Delsarte–Yudin bounds for 17 particles on the sphere S² with the attractive–repulsive power law r² − 3r

N = 17 classical particles lie on the unit sphere in ℝ³, and r is the chord between two. The energy E sums r² − 3r over all 136 pairs, and E₀ is its minimum. Particles may coincide.

Bounds, including those on the energy's second difference in N, are rounded outwards (lower ones down, upper ones up). Gaps and the slack on the trial come from the printed bounds, and shares of the slack are rounded so that they add up.

Write r² − 3r as f(t), with t = x·y = 1 − r²/2. The zonal polynomials of S² are P₁ = t, P₂ = (3t² − 1)/2, P₃ = (5t³ − 3t)/2, P₄ = (35t⁴ − 30t² + 3)/8, P₅ = (63t⁵ − 70t³ + 15t)/8, … By the addition theorem, each structure factor S_k = 1 + (2/17) Σ_pairs P_k(t) is a sum of squares. For h = Σ c_k P_k,
E = 144.5 c₀ − 8.5 h(1) + Σ_pairs (f − h) + 8.5 Σ_(k≥1) c_k S_k,
so E₀ ≥ 144.5 c₀ − 8.5 h(1) if h ≤ f and c₁, c₂, … ≥ 0. Numerically f = −2.00 + 0.400 P₁ + 0.571 P₂ + 0.267 P₃ + 0.156 P₄ + 0.103 P₅ + 0.0727 P₆ + 0.0543 P₇ + 0.0421 P₈ + … No coefficient with 1 ≤ k ≤ 20 is below −10⁻⁵.

Linear programs find h, and interval arithmetic proves h ≤ f. The dual optimum (uncertified) gives a particle w partners at each contact point t, and its first negative S_k shows the least degree worth trying next.
degree | t (w) with w ≥ 0.01 | f(t) | lower bound | next S_k ≤ −0.002 (k ≤ 30) | seconds
1 | −0.063 (16) | −2.248 | −305.8 | S₂ = −6.9 | 0.03
2 | −1 (3.9), 0.244 (12.1) | −2, −2.177 | −290.11 | S₃ = −6.9 | 0.03
3 | −0.614 (7.8), 0.46 (8.2) | −2.162, −2.038 | −285.38 | S₄ = −4.1 | 0.03
4 | −1 (1.7), −0.365 (7.8), 0.547 (6.5) | −2, −2.227, −1.95 | −284.319 | S₅ = −3.2 | 0.04
5 | −0.814 (3.9), −0.155 (6.7), 0.594 (5.4) | −2.086, −2.25, −1.891 | −283.9962 | S₆ = −0.70 | 0.04
7 | −1 (0.53), −0.742 (3.9), −0.116 (6.3), 0.6 (5.3) | −2, −2.116, −2.25, −1.883 | −283.9729 | S₉ = −2.5 | 0.04
9 | −0.886 (2.1), −0.631 (2.7), −0.099 (6), 0.601 (5.2) | −2.054, −2.156, −2.25, −1.882 | −283.9699 | S₁₀ = −1.8 | 0.05
12 | −0.894 (1.6), −0.731 (2.4), −0.251 (3.8), 0.004 (3.1), 0.604 (5.1) | −2.051, −2.12, −2.243, −2.242, −1.878 | −283.9648 | S₁₇ = −0.050 | 0.06
30 | −0.898 (1.4), …, −0.302 (0.56), −0.236 (3.3), 0.008 (3), 0.604 (5.1) | −2.049, …, −2.237, −2.245, −2.242, −1.878 | −283.9648 | – | 0.1

The best of 300 descents has, numerically, the point group D5h, 3 kinds of site (10 + 5 + 2) and the Delaunay coordinations 5 (×12), 6 (×5). Its pairs lie at t = −1 (×1), −0.879 (×10), −0.809 (×5), −0.795 (×10), −0.606 (×10), −0.246 (×20), −0.172 (×10), −0.144 (×10), 0 (×10), 0.265 (×5), 0.309 (×5), 0.563 (×10), 0.606 (×10), 0.643 (×20), where f = −2.000, −2.058, −2.088, −2.094, −2.164, −2.244, −2.249, −2.250, −2.243, −2.167, −2.145, −1.931, −1.875, −1.820 (at the unrounded t). Its S_k start 0, 1.4×10⁻⁵, 0, 0.0036, 0.096, 0.24, 3.8, 1.9. Its verified energy gives −283.9648 ≤ E₀ ≤ −283.9168. Random positions average −272.00, so the correlation energy (the amount that the upper bound saves) is 11.92. Relative to the correlation energy, the gap is 184% at degree 1, 52% at 2, 12% at 3, 3.4% at 4, 0.67% at 5, 0.47% at 7, 0.45% at 9, 0.40% at 12 and 0.40% at 30.

A short certificate is exactly
h = −2.01764 + 0.3508 P₁ + 0.4992 P₂ + 0.1819 P₃ + 0.0687 P₄ + 0.0218 P₅ + 0.0042 P₆,
with h ≤ f proved on 16 subintervals. It has h(1) = −0.89104 against f(1) = 0, so E₀ ≥ −283.9752. Its slack on the trial is 0.0584. From unrounded values, the S_k supply 48.7% of that, including S₄ (3.6%), S₅ (30.5%) and S₆ (14.5%). The table shares out the rest, assigning the trial's pairs to the nearest local minimum of f − h.
t | P₁, P₂, P₃, P₄, P₅, P₆ | f | h | pairs | share of slack
−1 | −1, 1, −1, 1, −1, 1 | −2.00000 | −2.00004 | 11 | 2.1%
−0.728 | −0.728, 0.295, 0.127, −0.384, 0.401, −0.215 | −2.12110 | −2.12111 | 25 | 2.5%
−0.124 | −0.124, −0.477, 0.181, 0.318, −0.216, −0.216 | −2.25000 | −2.25000 | 50 | 5.8%
0.6 | 0.6, 0.04, −0.36, −0.408, −0.153, 0.172 | −1.88328 | −1.88331 | 50 | 40.9%

The same h gives E₀ ≥ −1.00882N² + 0.44552N for every N.
N | lower | upper
15 | −220.3017 | −220.2018
16 | −251.1296 | −251.0573
17 | −283.9752 | −283.9168
18 | −318.8384 | −318.7830
19 | −355.720 | −355.616
With the best bounds for 17, this puts E₀(18) − 2E₀(17) + E₀(16) between −2.14 and −1.91.